A ring of 17 squares around 1/4 of a flux quantum

A B C D ·
E F ○ G ·
H ○ ○ I ·
J K ○ L M
N O P Q ·

A flux f = 1/4 threads the hole ○, and the lettered unit squares are field-free, with Neumann walls. Bound the lowest eigenvalue λ₁ of the continuum magnetic Laplacian.

Bounds, including those on the difference between two levels, are rounded outwards (lower ones down, upper ones up). Gaps and that difference come from the printed bounds.

For an upper bound, let ψ have constant modulus, and let its phase change only across the strips from the hole to the outside: C, G, H, I and P of length 1; BF, EF, JK, KO and LM of length 2. They cross at right angles in F and K, and add like resistors, to Σ1/length = 15/2, so λ₁ ≤ (π/2)²/(17×15/2) ≤ 0.0194.

From below, split ψ into its means on the squares and a remainder, which costs at least π². That gives 1/λ₁ ≤ 1/a + 1/π², where a is the lowest level of the squares' graph Laplacian, with the phase π/2 on OP. Less 0.012, that matrix has these Gaussian pivots:

square | neighbours | diagonal | pivot
A | B E | 1.988 | 1.988
B | A C F | 2.988 | 2.485
C | B D | 1.988 | 1.586
D | C G | 1.988 | 1.357
E | A F H | 2.988 | 2.345
F | B E | 1.988 | 0.740
G | D I | 1.988 | 1.171
H | E J | 1.988 | 1.121
I | G L | 1.988 | 1.104
J | H K N | 2.988 | 2.071
K | J O | 1.988 | 1.505
L | I M Q | 2.988 | 2.068
M | L | 0.988 | 0.504
N | J O | 1.988 | 1.342
O | K N P | 2.988 | 1.013
P | O Q | 1.988 | 1.001
Q | L P | 1.988 | 0.00049

All 17 are positive, so a > 0.012 and λ₁ ≥ 0.0119. On Crouzeix–Raviart triangles of diameter h:

h | edges | Liu's bound | linear Ritz | gap/Ritz | time
1 | 117 | 0.0131 | 0.0163 | 20% | 20 ms
1/2 | 438 | 0.0138 | 0.0152 | 9.2% | 30 ms
1/4 | 1692 | 0.01422 | 0.01472 | 3.4% | 60 ms
1/8 | 6648 | 0.01436 | 0.01456 | 1.4% | 0.2 s

Given Liu's bound on a higher level, Lehmann–Goerisch with quartic elements encloses two.

f | graph bound | given | λ₁ | λ₂ | strips' bound
1/12 | 0.00133 | λ₃ ≥ 0.258 | 0.001614 to 0.001615 | 0.1875 to 0.1876 | π²/4590 ≤ 0.00216
1/6 | 0.00535 | λ₃ ≥ 0.293 | 0.006446 to 0.006447 | 0.1576 to 0.1577 | 2π²/2295 ≤ 0.00861
1/4 | 0.0119 | λ₃ ≥ 0.328 | 0.01445 to 0.01446 | 0.1291 to 0.1292 | π²/510 ≤ 0.0194
1/3 | 0.0211 | λ₃ ≥ 0.36 | 0.02555 to 0.02556 | 0.1031 to 0.1032 | 8π²/2295 ≤ 0.0345
5/12 | 0.0325 | λ₃ ≥ 0.386 | 0.03934 to 0.03935 | 0.08039 to 0.08040 | 5π²/918 ≤ 0.0538
1/2 | 0.0425 | λ₃ ≥ 0.396 | 0.05083 to 0.05084 | 0.06589 to 0.06590 | 2π²/255 ≤ 0.0775

At f = 1/2 they avoid crossing by 0.0150 to 0.0151, and the lower quartic state has these probabilities, in percent and uncertified:

 8.1  6.6  3.6  1.5    ·
 8.8  7.8    ○  0.3    ·
 9.8    ○    ○  0.3    ·
10.3  9.8    ○  1.9  1.9
10.2  9.0  6.2  3.9    ·